Cutting a C₁₄H₁₄ hydrocarbon with one hexagon into fragments: lower bounds in the extended Hubbard model

The molecule is C₁₄H₁₄, with the SMILES C=CC(=C)c1ccccc1C(=C)C=C. Its 14 carbons, numbered in that order, have one π orbital each, and the 14 bonds are 1–2–3–4, 5–6–…–12, 13–14, 3–5, 5–10 and 11–13. The Hamiltonian is H = −t Σ hᵢⱼ + U Σ nᵢ↑nᵢ↓ + V Σ (nᵢ − 1)(nⱼ − 1), where hᵢⱼ = Σσ (c†ᵢσ cⱼσ + h.c.) hops along a bond. Here t = 1, U = 4 and V = 1 on the bonds, so energies are in units of t.

We bound E₀, the lowest energy of this finite lattice model with 14 π electrons, using interacting pieces of at most six atoms.

Bounds are rounded outwards (lower ones down, upper ones up, after a tiny safety margin that can shift even round values). Gaps and percentages come from the printed numbers.

From above, the best determinant found, which breaks spin symmetry with |n↑ − n↓| up to 0.82, gives −8.006 and a matrix-product state of bond dimension 200 gives E₀ ≤ −9.590, with a hopping energy of −15.1. For a lower bound, put xᵢ = nᵢ − 1 and qᵢ = xᵢ²/2. Since Σxᵢ = 0, the on-site terms equal 4Σqᵢ. If H is cut into pieces, E₀ is at least the sum of their lowest eigenvalues, each taken over all electron numbers N and spins S (Anderson's bound).

Start with the stars (an atom and its neighbours). A piece that lies inside a larger one is dropped. Each term is shared equally among those of the 10 pieces that contain it. Like pieces share a row.

piece | how many | N, S | energy ≥
−h₁₂ − (1/2)h₂₃ + 4q₁ + 2q₂ + (4/3)q₃ + x₁x₂ + (1/2)x₂x₃ | 2 | 3, 1/2 | −1.38897
−(1/2)(h₂₃ + h₃₅) − h₃₄ + 2q₂ + (4/3)q₃ + 4q₄ + q₅ + (1/2)(x₂x₃ + x₃x₅) + x₃x₄ | 2 | 4, 1 | −1.66381
−(1/2)(h₃₅ + h₅₆ + h₅,₁₀) + (4/3)(q₃ + q₆) + q₅ + q₁₀ + (1/2)(x₃x₅ + x₅x₆ + x₅x₁₀) | 2 | 4, 1 | −1.31260
−(1/2)(h₅₆ + h₆₇) + q₅ + (4/3)(q₆ + q₇) + (1/2)(x₅x₆ + x₆x₇) | 2 | 3, 1/2 | −0.99479
−(1/2)(h₆₇ + h₇₈) + (4/3)(q₆ + q₇ + q₈) + (1/2)(x₆x₇ + x₇x₈) | 2 | 3, 1/2 | −0.95531

So E₀ ≥ −2×1.38897 − 2×1.66381 − 2×1.31260 − 2×0.99479 − 2×0.95531 = −12.63096. The pieces' ground states disagree: ⟨h₅₆⟩ is 1.06 in {3, 5, 6, 10} but 1.42 in {5, 6, 7} (the symmetry-averaged trial state has 1.10), and ⟨q₅⟩ is 0.059 in {2, 3, 4, 5} but 0.216 in {3, 5, 6, 10} (the trial state has 0.158). Moving a little of a term to the piece where it contributes the higher energy raises the sum.

The next table tunes the shares, then adds a free-electron piece that spans the whole graph (its minimum is −Σ|one-electron levels|), and then lets overlapping pieces trade terms Sᵢ·Sⱼ, xᵢxⱼ and longer hops that cancel in the sum. A linking piece is a bond that those rings miss, with its neighbours if that makes at most six.

pieces | how many | atoms in each | equal | tuned | free piece | trades | gap/hopping energy | seconds
bonds | 14 | 2 | −22.122 | −21.862 | −15.356 | −15.356 | 38% | 1.7
stars | 10 | 3–4 | −12.631 | −10.742 | −10.742 | −10.735 | 7.6% | 2.1
connected triples | 18 | 3 | −14.275 | −12.368 | −11.945 | −11.881 | 15% | 3.4
hexagons with linking pieces | 5 | 5–6 | −11.400 | −10.095 | −10.095 | −10.005 | 2.7% | 15
connected sets of four | 27 | 4 | −14.314 | −10.627 | −10.627 | −10.368 | 5.2% | 14
bonds with all their neighbours | 10 | 4–6 | −12.402 | −10.391 | −10.391 | −10.112 | 3.5% | 21

For the hexagons with linking pieces, the three steps remove 72%, 0% and 5% of the equal shares' gap.

Here is a whole certificate on the hexagons with linking pieces, with the shares from the column “trades” rounded. Copies are images under the twofold symmetry of H. A piece's slack is its mean in the symmetry-averaged trial state less its bound.

piece | copies | N, S | energy ≥ | slack
−h₁₂ − 0.82h₂₃ − 0.56h₃₄ − 0.36h₃₅ + 4q₁ + 3.98q₂ + 2.49q₃ + 2.39q₄ + 0.11q₅ + x₁x₂ + 0.83x₂x₃ + 0.11x₂x₄ − 0.12x₂x₅ + 0.7x₃x₄ + 0.17x₃x₅ − 0.25x₄x₅ − 0.07(S₂·S₃ + S₃·S₄) − 0.05S₂·S₄ − 0.17S₂·S₅ + 0.1S₃·S₅ + 0.45S₄·S₅ | 2 | 5, 1/2 | −1.885 | 0.015
−0.18h₂₃ − 0.01h₂,₁₀ − 0.44h₃₄ − 0.63h₃₅ − 0.5h₅₆ − 0.48h₅,₁₀ + 0.02q₂ + 1.51q₃ + 1.61q₄ + 3.47q₅ + 0.49q₆ + 0.33q₁₀ + 0.17x₂x₃ − 0.11x₂x₄ + 0.12x₂x₅ + 0.3x₃x₄ + 0.83x₃x₅ + 0.25x₄x₅ + 0.65x₅x₆ + 0.62x₅x₁₀ − 0.03x₆x₁₀ + 0.07(S₂·S₃ + S₃·S₄) + 0.05S₂·S₄ + 0.17S₂·S₅ − 0.1S₃·S₅ − 0.45S₄·S₅ + 0.19(S₅·S₆ + S₅·S₁₀) + 0.41S₆·S₁₀ | 2 | 6, 0 | −1.681 | 0.157
−0.49(h₅₆ + h₉,₁₀) − 0.02h₅,₁₀ − (h₆₇ + h₇₈ + h₈₉) + 0.09(q₅ + q₁₀) + 3.51(q₆ + q₉) + 4(q₇ + q₈) + 0.35(x₅x₆ + x₉x₁₀) + 0.03(x₅x₉ + x₆x₁₀) − 0.24x₅x₁₀ + x₆x₇ + x₇x₈ + x₈x₉ − 0.19(S₅·S₆ + S₉·S₁₀) − 0.41(S₅·S₉ + S₆·S₁₀) − 0.38S₅·S₁₀ | 1 | 6, 1 | −2.833 | 0.088
0.01(h₂,₁₀ + h₅,₁₃) − 0.01(h₃₅ + h₅₆ + h₉,₁₀ + h₁₀,₁₁) − 0.02h₅,₁₀ | 1 | free | −0.081 | 0.024

So E₀ ≥ −2×1.885 − 2×1.681 − 2.833 − 0.081 = −10.046. The slacks of all copies add up to 0.456, which is this certificate's gap, and 69% of that lies in the piece on {2, 3, 4, 5, 6, 10} and its image. The best entry in the table of all the cuts gives −10.005 ≤ E₀ ≤ −9.590.